Temple's bound as a function of the coupling for a linear rotor in an axial field

(a) A linear rotor has H = L² + V with V = gP and P = 4 cos θ + cos²θ, in units of its rotational constant. E₀ is its lowest energy. Enclose E₀ by explicit functions of a small g ≥ 0.
(b) As in (a), with P = 2 cos θ + cos²θ.

Bounds are rounded outwards (lower ones down, upper ones up). Percentage gaps come from the rounded numbers as printed.

(a) The ground state has no node, so work among functions of θ alone. Here ∇²ψ = ψ″ + ψ′ cot θ, with weight sin θ. Put c = cos θ ∈ [−1, 1].

At g = 0, φ = 1 has energy 0 and the next level is 2. As
  P + 3 = c² + 4c + 3 = (c + 1)(c + 3) ≥ 0
the next level stays at or above 2 − 3g. Averaging over the normalized measure, ⟨cⁿ⁺²⟩/⟨cⁿ⟩ = (n + 1)/(n + 3) and odd moments vanish, so ⟨c²⟩ = 1/3, ⟨c⁴⟩ = 1/5, ⟨c⁶⟩ = 1/7 and ⟨c⁸⟩ = 1/9. Then
  ⟨P⟩ = ⟨c² + 4c⟩ = 1/3
  ⟨P²⟩ = ⟨c⁴ + 8c³ + 16c²⟩ = 1/5 + 16/3 = 83/15
so for g < 3/5, Temple's inequality puts E₀ between η = g/3 and η − (244/45)g²/(2 − 10g/3).

The state ψ = (1 + gh)φ with h = −c²/6 − 2c + 1/18 has ⟨h⟩ = 0 and cancels the first order, leaving (H − η)ψ = g²Rφ with R = (P − 1/3)h = −c⁴/6 − 8c³/3 − 71c²/9 + 8c/9 − 1/54. Here
  ⟨h²⟩ = ⟨c⁴/36 + 2c³/3 + 215c²/54 − 2c/9 + 1/324⟩ = 1/180 + 215/162 + 1/324 = 541/405
  ⟨R⟩ = ⟨−c⁴/6 − 8c³/3 − 71c²/9 + 8c/9 − 1/54⟩ = −1/30 − 71/27 − 1/54 = −362/135
  ⟨hR⟩ = ⟨c⁶/36 + 7c⁵/9 + 239c⁴/36 + 418c³/27 − 239c²/108 + 7c/81 − 1/972⟩ = 1/252 + 239/180 − 239/324 − 1/972 = 5044/8505
  ⟨R²⟩ = ⟨c⁸/36 + 8c⁷/9 + 263c⁶/27 + 376c⁵/9 + 115c⁴/2 − 376c³/27 + 263c²/243 − 8c/243 + 1/2916⟩ = 1/324 + 263/189 + 23/2 + 263/729 + 1/2916 = 7516/567
So the squared norm is N = 1 + 541g²/405, and the form of H − η is q = 5044g³/8505 − 362g²/135. With Δ = 2 − 10g/3, Temple's inequality reads (Δq − g⁴⟨R²⟩)/(ΔN − q) ≤ E₀ − η ≤ q/N while ΔN > q, that is
  (−724g²/135 + 86108g³/8505 − 77732g⁴/5103)/(2 − 10g/3 + 2168g²/405 − 42914g³/8505) ≤ E₀ − η ≤ (5044g³/8505 − 362g²/135)/(1 + 541g²/405)
Both sides start with the second-order term −362g²/135.

At three couplings, the last bounds on E₀ and their gap as a share of the second-order term are
g | lower | upper | numerical (uncertified) | size of that term | gap
1/17 | 0.010450 | 0.010493 | 0.010479 | 0.00928 | 0.46%
1/7 | −0.00570 | −0.00396 | −0.00446 | 0.0547 | 3.2%
1/3 | −0.205 | −0.129 | −0.144 | 0.298 | 26%

(b) At g = 0, φ = 1 has energy 0 and the next level is 2. As
  P + 1 = c² + 2c + 1 = (c + 1)² ≥ 0
the next level stays at or above 2 − g. Averaging over the normalized measure, ⟨cⁿ⁺²⟩/⟨cⁿ⟩ = (n + 1)/(n + 3) and odd moments vanish, so ⟨c²⟩ = 1/3, ⟨c⁴⟩ = 1/5, ⟨c⁶⟩ = 1/7 and ⟨c⁸⟩ = 1/9. Then
  ⟨P⟩ = ⟨c² + 2c⟩ = 1/3
  ⟨P²⟩ = ⟨c⁴ + 4c³ + 4c²⟩ = 1/5 + 4/3 = 23/15
so for g < 3/2, Temple's inequality puts E₀ between η = g/3 and η − (64/45)g²/(2 − 4g/3).

The state ψ = (1 + gh)φ with h = −c²/6 − c + 1/18 has ⟨h⟩ = 0 and cancels the first order, leaving (H − η)ψ = g²Rφ with R = (P − 1/3)h = −c⁴/6 − 4c³/3 − 17c²/9 + 4c/9 − 1/54. Here
  ⟨h²⟩ = ⟨c⁴/36 + c³/3 + 53c²/54 − c/9 + 1/324⟩ = 1/180 + 53/162 + 1/324 = 136/405
  ⟨R⟩ = ⟨−c⁴/6 − 4c³/3 − 17c²/9 + 4c/9 − 1/54⟩ = −1/30 − 17/27 − 1/54 = −92/135
  ⟨hR⟩ = ⟨c⁶/36 + 7c⁵/18 + 59c⁴/36 + 47c³/27 − 59c²/108 + 7c/162 − 1/972⟩ = 1/252 + 59/180 − 59/324 − 1/972 = 1264/8505
  ⟨R²⟩ = ⟨c⁸/36 + 4c⁷/9 + 65c⁶/27 + 44c⁵/9 + 43c⁴/18 − 44c³/27 + 65c²/243 − 4c/243 + 1/2916⟩ = 1/324 + 65/189 + 43/90 + 65/729 + 1/2916 = 32/35
So the squared norm is N = 1 + 136g²/405, and the form of H − η is q = 1264g³/8505 − 92g²/135. With Δ = 2 − 4g/3, Temple's inequality reads (Δq − g⁴⟨R²⟩)/(ΔN − q) ≤ E₀ − η ≤ q/N while ΔN > q, that is
  (−184g²/135 + 10256g³/8505 − 28384g⁴/25515)/(2 − 4g/3 + 548g²/405 − 5072g³/8505) ≤ E₀ − η ≤ (1264g³/8505 − 92g²/135)/(1 + 136g²/405)
Both sides start with the second-order term −92g²/135.

At three couplings, the last bounds on E₀ and their gap as a share of the second-order term are
g | lower | upper | numerical (uncertified) | size of that term | gap
1/7 | 0.034127 | 0.034237 | 0.034198 | 0.0139 | 0.79%
1/3 | 0.0395 | 0.0435 | 0.0422 | 0.0757 | 5.3%
2/3 | −0.083 | −0.003 | −0.023 | 0.303 | 26%